Necessary and sufficient conditions for the exponential well to bind in two dimensions

In the continuum in two dimensions, H = −∇² − g v(r) (ħ = 1, mass ½), with v(r) = e^(−r). For angular momenta m = 1, 2, 4, 5, 6, 7 and 10, bound the coupling at which the first bound state appears.

Bounds and their coefficients are rounded outwards (lower bounds down, sufficient couplings up). The table of lower bounds and the errors come from the printed numbers.

With t = ln r and λ = m, a sector binds exactly when some w(t), which stands for the radial function, has ∫(w′² + λ²w²) dt < g∫q w² dt, where q = r²v. Hölder's inequality and the sharp Sobolev inequality on the line then require g^p I(p) ≥ C(2λ)^(2p−1), with I(p) = ∫q^p dt and C = p^p Γ(p)²/((p − 1)^(p−1) Γ(2p)) (Glaser–Martin–Grosse–Thirring). p = 1 is Bargmann's condition.

I(1) = ∫ r e^(−r) dr = 1, so g ≥ 2λ
I(5/4) = ∫ r^(3/2) e^(−5r/4) dr = 0.192√5 √π ≈ 0.760959, so g ≥ 3.2082λ^(6/5)
I(3/2) = ∫ r²e^(−3r/2) dr = 16/27 ≈ 0.592593, so g ≥ 3.6197λ^(4/3)
I(2) = ∫ r³e^(−2r) dr = 3/8 = 0.375, so g ≥ 3.7712λ^(3/2)
I(3) = ∫ r⁵e^(−3r) dr = 40/243 ≈ 0.164609, so g ≥ 3.5233λ^(5/3)
I(4) = ∫ r⁷e^(−4r) dr = 315/4096 ≈ 0.0769043, so g ≥ 3.2583λ^(7/4)
I(6) = ∫ r¹¹e^(−6r) dr = 1925/104976 ≈ 0.0183375, so g ≥ 2.9054λ^(11/6)
p → ∞ is Hardy's bound. q peaks at r ≈ 2.00, where dq/dr = r(2 − r)e^(−r) vanishes, and q ≤ 0.54135 gives g ≥ 1.8472λ².

The resulting lower bounds on g are:
m | p = 1 | 5/4 | 3/2 | 2 | 3 | 4 | 6 | ∞
1 | 2.00 | 3.20 | 3.61 | 3.771 | 3.52 | 3.25 | 2.90 | 1.84
2 | 4.00 | 7.37 | 9.12 | 10.66 | 11.185 | 10.95 | 10.35 | 7.38
4 | 8.00 | 16.9 | 22.9 | 30.1 | 35.5 | 36.86 | 36.89 | 29.5
5 | 10.0 | 22.1 | 30.9 | 42.1 | 51.5 | 54.4 | 55.545 | 46.1
6 | 12.0 | 27.5 | 39.4 | 55.4 | 69.8 | 74.9 | 77.59 | 66.4
7 | 14.0 | 33.1 | 48.4 | 69.8 | 90.2 | 98.1 | 102.93 | 90.5
10 | 20.0 | 50.8 | 77.9 | 119 | 163 | 183 | 197.9 | 184

Any trial w gives a sufficient coupling, the left side's integral over the right's. Calogero's has a kink at r = R, and the Sobolev optimizers are smooth.
m = 1: min(r/R, R/r) with R = 1.8 gives 2/0.41098, or 4.87. sech(ln(r/1.8)) gives (8/3)/0.701907, or 3.7992.
m = 2: min(r/R, R/r)² with R = 1.9 gives 4/0.24498, or 16.4. sech²(ln(r/1.8)) gives (32/5)/0.569532, or 11.238.
m = 4: min(r/R, R/r)⁴ with R = 2 gives 8/0.13142, or 60.9. sech³(4 ln(r/1.9)/3) gives (512/35)/0.392373, or 37.29.
m = 5: min(r/R, R/r)⁵ with R = 2 gives 10/0.10621, or 94.2. sech⁵(ln(r/1.9)) gives (5120/231)/0.398502, or 55.620.
m = 6: min(r/R, R/r)⁶ with R = 2 gives 12/0.089013, or 134.9. sech⁵(6 ln(r/1.9)/5) gives (2048/77)/0.341409, or 77.91.
m = 7: min(r/R, R/r)⁷ with R = 2 gives 14/0.076565, or 183. sech⁸(7 ln(r/1.9)/8) gives (458752/12155)/0.363565, or 103.82.
m = 10: min(r/R, R/r)¹⁰ with R = 2 gives 20/0.053867, or 372. sech⁸(5 ln(r/2)/4) gives (131072/2431)/0.264552, or 203.81.

A validated node count gives the true thresholds, and relative errors are measured from the middle of its interval. The table has them for the better upper bound and for the best finite p above. Its last columns share out the latter's loss, unless that is negligible, between the two inequalities, in the true state (uncertified).
m | between | upper bound's error | p | its error | Hölder's share | Sobolev's
1 | 3.79228 and 3.79229 | 0.18% | 2 | 0.56% | 80% | 20%
2 | 11.2215 and 11.2216 | 0.15% | 3 | 0.33% | 75% | 25%
4 | 37.114 and 37.115 | 0.47% | 6 | 0.60% | 56% | 44%
5 | 55.5937 and 55.5938 | 0.047% | 6 | 0.088% | 69% | 31%
6 | 77.765 and 77.766 | 0.19% | 6 | 0.23% | 59% | 41%
7 | 103.630 and 103.631 | 0.18% | 6 | 0.68% | 55% | 45%
10 | 203.389 and 203.390 | 0.21% | 6 | 2.7% | 53% | 47%